Shooting with a truncated series for a quadratic-plus-quartic potential in five dimensions

(a) A particle in five dimensions has H = −∇² + V with V = r⁴/10 + r²/2 (ħ²/2m = 1). E₀ is its lowest energy with angular momentum ℓ = 1. Enclose E₀ with a few terms of a Taylor series.
(b) As in (a), with V = r⁴/10 + r².

(a) Writing ψ = rYf(r), with Y a spherical harmonic, makes f a radial function in 7 dimensions, with ∇²f = f″ + 6f′/r and weight r⁶.

Solve (H − E)Pφ = 0 by a series P = Σcₙrⁿ with c₀ = 1, and cut it off, leaving (H − E)Pφ = Rφ. If P > 0 and R ≥ 0, Barta's inequality gives E₀ ≥ E. If R ≤ 0 up to a first zero of P, then Pφ cut off there is a trial state, and E₀ ≤ E.

With E = 13/2 and φ = e^(−3r²/4), n(n + 5)cₙ = (3n − 2)cₙ₋₂ − (7/4)cₙ₋₄ + (1/10)cₙ₋₆. So c₂ = 4/14 = 2/7, c₄ = (20/7 − 7/4)/36 = 31/1008 and c₆ = (31/63 − 1/2 + 1/10)/66 = 29/20790. Stopping there,
  P = 29r⁶/20790 + 31r⁴/1008 + 2r²/7 + 1 > 0
  R = 29r¹⁰/207900 + 211r⁸/332640 + 47r⁶/8640 ≥ 0
so E₀ ≥ 13/2 = 6.5.

With E = 7 and φ = e^(−r²/2), n(n + 5)cₙ = (2n − 4)cₙ₋₂ − (1/2)cₙ₋₄ + (1/10)cₙ₋₆. So c₂ = 0/14 = 0 and c₄ = (−1/2)/36 = −1/72. Stopping there,
  P(4) = 1 − 32/9 < 0
  −R = r⁸/720 − r⁶/144 + r⁴/90 = (1/720)r⁴(r² − 5/2)² + 7r⁴/2880 ≥ 0 up to r = 4
so E₀ ≤ 7.

So 6.50 ≤ E₀ ≤ 7.00, a gap of 7.4% of the height above the bottom of the well. Numerically (uncertified) E₀ ≈ 6.720. On the same scale the lower bound misses it by 3.3%, and the upper by 4.2%.

(b) With E = 8 and φ = e^(−r²/2), n(n + 5)cₙ = (2n − 5)cₙ₋₂ + (1/10)cₙ₋₆. So c₂ = (−1)/14 = −1/14, c₄ = (−3/14)/36 = −1/168 and c₆ = (−1/24 + 1/10)/66 = 7/7920. Stopping there,
  P = 7r⁶/7920 − r⁴/168 − r²/14 + 1 = (r² − 10)²(7r²/7920 + 1/100) + 239r⁴/138600 + 557r²/13860 > 0
  R = 7r¹⁰/79200 − r⁸/1680 + 13r⁶/5040 = (7/79200)r⁶(r² − 165/49)² + 779r⁶/493920 ≥ 0
so E₀ ≥ 8.

With E = 17/2 and φ = e^(−3r²/4), n(n + 5)cₙ = (3n − 4)cₙ₋₂ − (5/4)cₙ₋₄ + (1/10)cₙ₋₆. So c₂ = 2/14 = 1/7, c₄ = (8/7 − 5/4)/36 = −1/336 and c₆ = (−1/24 − 5/28 + 1/10)/66 = −101/55440. Stopping there,
  P(4) = 1 + 16/7 − 16/21 − 25856/3465 < 0
  −R = 101r¹⁰/554400 − 439r⁸/221760 + 4087r⁶/221760 = (101/554400)r⁶(r² − 5)² + r⁶(3077/221760 − r²/6336) ≥ 0 up to r = 4
so E₀ ≤ 17/2 = 8.5.

So 8.00 ≤ E₀ ≤ 8.50, a gap of 6.1% of the height above the bottom of the well. Numerically (uncertified) E₀ ≈ 8.165. On the same scale the lower bound misses it by 2.0%, and the upper by 4.1%.